The hyperfine ground state of a quantum dot with 155 nuclei

A spin 1/2, S₁, has H = Σ A S₁·I (model values, MHz) with 1 × ⁷¹Ga (I = 3/2, A = 60), 6 × ⁷¹Ga (I = 3/2, A = 15), 24 × ²⁷Al (I = 5/2, A = 12), 24 × ²⁷Al (I = 5/2, A = 10) and 100 × ⁷¹Ga (I = 3/2, A = 1). Bound the lowest energy E₀.

Bounds are rounded outwards (lower ones down, upper ones up), term by term in the sums for δ and for the coupled state. Errors come from the printed bounds.

E₀ is at least the sum of the minima of H's parts, and for spins a ≤ b a dot product lies between −a(b+1) and ab. Nucleus by nucleus, E₀ ≥ −60×(1/2)×(3/2 + 1) − 6×15×(1/2)×(3/2 + 1) − 24×12×(1/2)×(5/2 + 1) − 24×10×(1/2)×(5/2 + 1) − 100×1×(1/2)×(3/2 + 1) = −1236.5.

Call the groups' total spins S₂ to S₆. A star of bonds has no sign problem, so by Perron–Frobenius the ground state has each at its largest size, K = 3/2 for S₂, 6×3/2 = 9 for S₃, 24×5/2 = 60 for S₄, 24×5/2 = 60 for S₅ and 100×3/2 = 150 for S₆. Lieb–Mattis gives its total spin, S = |3/2 + 9 + 60 + 60 + 150 − 1/2| = 280. The collinear state gives E₀ ≤ −(1/2)×(60×3/2 + 15×9 + 12×60 + 10×60 + 1×150) = −847.5, and group by group E₀ ≥ −60×(1/2)×(3/2 + 1) − 15×(1/2)×(9 + 1) − 12×(1/2)×(60 + 1) − 10×(1/2)×(60 + 1) − 1×(1/2)×(150 + 1) = −896.5.

Slice the couplings into nested layers, each with one coupling to a sum of spins S(…):
  45 S₁·S₂ ≥ −45×(1/2)×(3/2 + 1) = −56.25
  3 S₁·S(2,3) ≥ −3×(1/2)×(21/2 + 1) = −17.25
  2 S₁·S(2,3,4) ≥ −2×(1/2)×(141/2 + 1) = −71.5
  9 S₁·S(2,3,4,5) ≥ −9×(1/2)×(261/2 + 1) = −591.75
  S₁·S(2…6) ≥ −1×(1/2)×(561/2 + 1) = −140.75
So E₀ ≥ −877.5.

For spin 1/2 and A > 0 the ground state has every group up and the central spin down, mixed with single flip-flops. Its energy is −ΣAK/2 − δ, where the secular equation reads δ = Σ A²K/(2ΣAK + 2δ − A). Here 2ΣAK = 3390 and A²K = 60²×3/2 = 5400, 15²×9 = 2025, 12²×60 = 8640, 10²×60 = 6000, 1²×150 = 150. The right side falls with δ, so upper and lower bounds alternate, starting from half the largest A:
  δ ≤ 30 gives δ ≥ 5400/3390 + 2025/3435 + 8640/3438 + 6000/3440 + 150/3449 ≥ 1.592 + 0.589 + 2.513 + 1.744 + 0.043 = 6.481
  δ ≥ 6.481 gives δ ≤ 5400/3342.962 + 2025/3387.962 + 8640/3390.962 + 6000/3392.962 + 150/3401.962 ≤ 1.616 + 0.598 + 2.548 + 1.769 + 0.045 = 6.576
  δ ≤ 6.576 gives δ ≥ 5400/3343.152 + 2025/3388.152 + 8640/3391.152 + 6000/3393.152 + 150/3402.152 ≥ 1.6152 + 0.5976 + 2.5478 + 1.7682 + 0.044 = 6.5728
  δ ≥ 6.5728 gives δ ≤ 5400/3343.1456 + 2025/3388.1456 + 8640/3391.1456 + 6000/3393.1456 + 150/3402.1456 ≤ 1.6153 + 0.5977 + 2.5479 + 1.7683 + 0.0441 = 6.5733
So E₀ ≥ −(3390/4 + 6.5733) = −854.0733, and E₀ ≤ −854.0728.

From above, couple spins of sizes a and b to c (a ⊗ b → c), step by step. In a coupled state Sᵢ acts as gᵢS(X) (projection theorem), with g = 1 at first. Joining X to Y adds the energy G times the product S(X)·S(Y), where G = Σ A gᵢgⱼ over the bonds between them:
  Align S(2,3,4,5) to 261/2: g = 1/87 for spin 3/2, 2/29 for spin 9 and 40/87 for spin 60.
  S₁ with S(2,3,4,5), 1/2 ⊗ 261/2 → 130: product (17030 − 0.75 − 17160.75)/2 = −65.75, G = 60×(1/87) + 15×(2/29) + 12×(40/87) + 10×(40/87) = 1030/87, energy < −778.419; g scales by (0.75 − 65.75)/17030 = −1/262 and 263/262.
  S(1…5) with S₆, 130 ⊗ 150 → 280: product (78680 − 17030 − 22650)/2 = 19500, G = 1×(−1/262) = −1/262, energy −9750/131.
So E₀ ≤ −778.419 − 9750/131 < −852.84, with S = 280.

Diagonalizing 6 states certifies −854.0731 ≤ E₀ ≤ −854.0730 MHz. Measured from the upper end, and relative to the 6.573 that it gains below the collinear state, the errors are 5818% for nuclei, 645% for groups, 356% for layers, <0.01% for δ's lower bound on E₀ and 19% for the coupled state. At total Sᶻ = 280, ⟨Sᶻ⟩ ≈ −0.496 for S₁, 1.499 for S₂, 9.000 for S₃, 59.998 for S₄, 59.999 for S₅ and 150.000 for S₆.